A particle in a wavy disc with the harmonics 2, 4 and 6

A hard wall follows (0.6ρ cos t, ρ sin t), with ρ = 1 + 0.1 cos 2t + 0.05 cos 4t − 0.05 cos 6t. Bound the lowest eigenvalue λ of the continuum −∇² inside.

Bounds, including those on the sums u and v, are rounded outwards (lower ones down, upper ones up). Percentages come from the printed bounds.

The area is 0.6045π, so Faber–Krahn gives λ ≥ 9.566. In polar coordinates, these two sums solve −∇²ψ = k²ψ exactly, for k = 3.13 and 3.24:

u = J₀(3.13r) − 0.41 J₂(3.13r) cos 2θ − 0.34 J₄(3.13r) cos 4θ − 12 J₆(3.13r) cos 6θ
v = J₀(3.24r) − 0.33 J₂(3.24r) cos 2θ − 0.17 J₄(3.24r) cos 4θ − 11 J₆(3.24r) cos 6θ

Along the part of the wall that symmetry doesn't repeat, with each term rounded to three decimals and left out if that gives zero:

t | r, θ | u on the wall | v on the wall
0° | 0.660, 0.0° | 0.186 − 0.151 − 0.013 − 0.017 = 0.005 | 0.145 − 0.126 − 0.007 − 0.019 = −0.007
7.5° | 0.673, 12.4° | 0.163 − 0.140 − 0.009 − 0.005 = 0.009 | 0.122 − 0.117 − 0.005 − 0.006 = −0.006
15° | 0.706, 24.1° | 0.106 − 0.109 + 0.002 + 0.021 = 0.020 | 0.063 − 0.091 + 0.001 + 0.023 = −0.004
22.5° | 0.745, 34.6° | 0.038 − 0.061 + 0.015 + 0.030 = 0.022 | −0.005 − 0.051 + 0.008 + 0.034 = −0.014
30° | 0.775, 43.9° | −0.011 − 0.007 + 0.023 + 0.005 = 0.010 | −0.054 − 0.006 + 0.013 + 0.005 = −0.042
37.5° | 0.787, 52.0° | −0.029 + 0.044 + 0.021 − 0.031 = 0.005 | −0.072 + 0.036 + 0.012 − 0.035 = −0.059
45° | 0.783, 59.0° | −0.024 + 0.085 + 0.013 − 0.045 = 0.029 | −0.067 + 0.070 + 0.007 − 0.050 = −0.040
52.5° | 0.782, 65.3° | −0.022 + 0.117 + 0.004 − 0.038 = 0.061 | −0.065 + 0.097 + 0.002 − 0.043 = −0.009
60° | 0.802, 70.9° | −0.053 + 0.144 − 0.006 − 0.022 = 0.063 | −0.096 + 0.119 − 0.003 − 0.024 = −0.004
67.5° | 0.851, 76.0° | −0.126 + 0.169 − 0.017 + 0.008 = 0.034 | −0.167 + 0.138 − 0.010 + 0.009 = −0.030
75° | 0.918, 80.9° | −0.214 + 0.188 − 0.032 + 0.063 = 0.005 | −0.251 + 0.152 − 0.018 + 0.069 = −0.048
82.5° | 0.977, 85.5° | −0.279 + 0.197 − 0.045 + 0.135 = 0.008 | −0.311 + 0.158 − 0.025 + 0.148 = −0.030
90° | 1.000, 90.0° | −0.301 + 0.199 − 0.051 + 0.171 = 0.018 | −0.330 + 0.159 − 0.028 + 0.188 = −0.011

A fine grid with a bound on the second derivative proves u ≥ 0.0017 and v ≤ −0.0016 on the whole wall. As v(0) = 1, a nodal domain of v lies inside, so λ ≤ 3.24² = 10.4976. If u were negative somewhere inside, that nodal domain would have the level 3.13², and so by Faber–Krahn an area of at least 0.5903π. For r ≤ 0.15, |Jₘ(x)| ≤ (x/2)ᵐ/m! gives u ≥ J₀(0.4695) − 0.012 > 0. The remaining area 0.582π is too small. So u is positive, and by Barta λ ≥ 3.13² = 9.7969. Linear programs for the coefficients, which must leave a margin for the gaps in the grid, give:

highest order | lower | upper | gap/upper | time
0 | 5.7 | 13.3 | 57% | 0.2 s
2 | 9.1 | 11.0 | 17% | 0.3 s
4 | 9.1 | 10.9 | 17% | 0.4 s
8 | 9.98 | 10.36 | 3.7% | 0.5 s
14 | 10.09 | 10.24 | 1.5% | 0.8 s
22 | 10.126 | 10.206 | 0.78% | 1.1 s
34 | 10.135 | 10.197 | 0.61% | 1.5 s

The best lower bound, 10.135, beats Faber–Krahn by 5.9%.